The magnetization curve of the spin-1 Heisenberg J₁–J₂ chain

Each site n ∈ ℤ has a spin Sₙ of length 1 (ħ = 1), and

H = H₀ − h Sᶻ_total, with H₀ = Σₙ [−Sₙ·Sₙ₊₁ + Sₙ·Sₙ₊₂].

Bound M, the ground state's Sᶻ per site, for h ≥ 0.

Bounds on energies, M and h are rounded outwards (lower ones down, upper ones up). Widths come from the printed bounds.

Let e(h) be the ground-state energy per site. At h = 1.2, the translates of

K = −0.18 S₁·S₂ − 0.32 S₂·S₃ − 0.32 S₃·S₄ − 0.18 S₄·S₅ + 0.46 S₁·S₃ + 0.08 S₂·S₄ + 0.46 S₃·S₅ − 0.3 Sᶻ₁ + 0.08 Sᶻ₂ − 0.76 Sᶻ₃ + 0.08 Sᶻ₄ − 0.3 Sᶻ₅

add up to H. The lowest sectors of K begin at −1.766 for total Sᶻ = 0 (51 states), −1.7974 for 1 (45), −1.784 for 2 (30) and −1.734 for 3 (15). So e(1.2) ≥ −1.798.

Below, L ≤ e comes in the same way from clusters of up to seven spins, with optimized weights. These are separate certificates, which are not printed, and L(1.2) = −1.709 improves on the bound from K. A matrix-product state with ⟨H₀⟩ ≤ ε and magnetization m (both rounded safely) gives e ≤ U = ε − hm, rounded up. Reversing all spins shows that M ≥ 0 for h > 0. A ground state at h is a trial state at h′, so (h′ − h)M ≤ U(h) − L(h′), and the best h′ on each side gives the last column. A cluster certificate proves M = 1 for h > 2.351.

h | ε | m | U | L | proved M
0 | −1.4713 | 0 | −1.4713 | −1.547 | within ±0.20
0.2 | −1.4713 | 0 | −1.4713 | −1.552 | 0 to 0.24
0.4 | −1.4713 | 0 | −1.4713 | −1.567 | 0 to 0.30
0.6 | −1.4087 | 0.1093 | −1.4742 | −1.591 | 0 to 0.38
0.8 | −1.3517 | 0.1913 | −1.5047 | −1.624 | 0 to 0.45
1 | −1.2848 | 0.2655 | −1.5503 | −1.663 | 0.003 to 0.52
1.2 | −1.198 | 0.3444 | −1.6112 | −1.709 | 0.05 to 0.59
1.4 | −1.0807 | 0.4344 | −1.6888 | −1.774 | 0.12 to 0.68
1.6 | −0.9884 | 0.5 | −1.7884 | −1.867 | 0.20 to 0.75
1.8 | −0.7089 | 0.6654 | −1.9066 | −1.965 | 0.33 to 0.83
2 | −0.5443 | 0.75 | −2.0443 | −2.091 | 0.45 to 0.89
2.2 | −0.271 | 0.8782 | −2.203 | −2.238 | 0.59 to 0.99
2.4 | 0 | 1 | −2.4 | −2.4 | 1

The trial states stay at m ≈ 0 from h = 0 to 0.4, but with U − L up to 0.0957 there, M is held only loosely. The trial state at h = 0 has, averaged over n, ⟨Sₙ·Sₙ₊₁⟩ = 0.142 and ⟨Sₙ·Sₙ₊₂⟩ = −1.329.

At h = 0.2, the rows 0 and 1.2 give (−1.547 + 1.4713)/0.2 ≤ M ≤ (−1.4713 + 1.709)/1. That interval depends on the cluster as follows. The row S₁…S₅ beats the −1.798 of K on the same cluster, because K has simple weights in place of the optimal ones.

cluster | L(0) | L(1.2) | M(0.2) | width, as a part of saturation | time
S₁S₂S₃ | −2.00001 | −2.067 | 0 to 0.60 | 60% | 0.04 s
S₁…S₄ | −2.00001 | −2.00001 | 0 to 0.53 | 53% | 0.05 s
S₁…S₅ | −1.622 | −1.788 | 0 to 0.32 | 32% | 0.3 s
S₁…S₆ | −1.578 | −1.773 | 0 to 0.31 | 31% | 0.5 s
up to 7 spins | −1.547 | −1.709 | 0 to 0.24 | 24% | 2 s

The rounded table can't prove an exactly flat plateau, but it limits how wide one can be. A state of magnetization M has ⟨H₀⟩ ≥ L + hM for every row of the first table. To be a ground state it must lie at or below every trial energy, which is possible only between the fields listed here for chosen values of M.

M | ⟨H₀⟩ ≥ | lowest h | highest h
0 | −1.547 | 0 | (−1.2848 + 1.547)/0.2655 ≤ 0.99
1/2 | −1.065 | (−1.065 + 1.2848)/(0.5 − 0.2655) ≥ 0.93 | (−0.5443 + 1.065)/(0.75 − 0.5) ≤ 2.09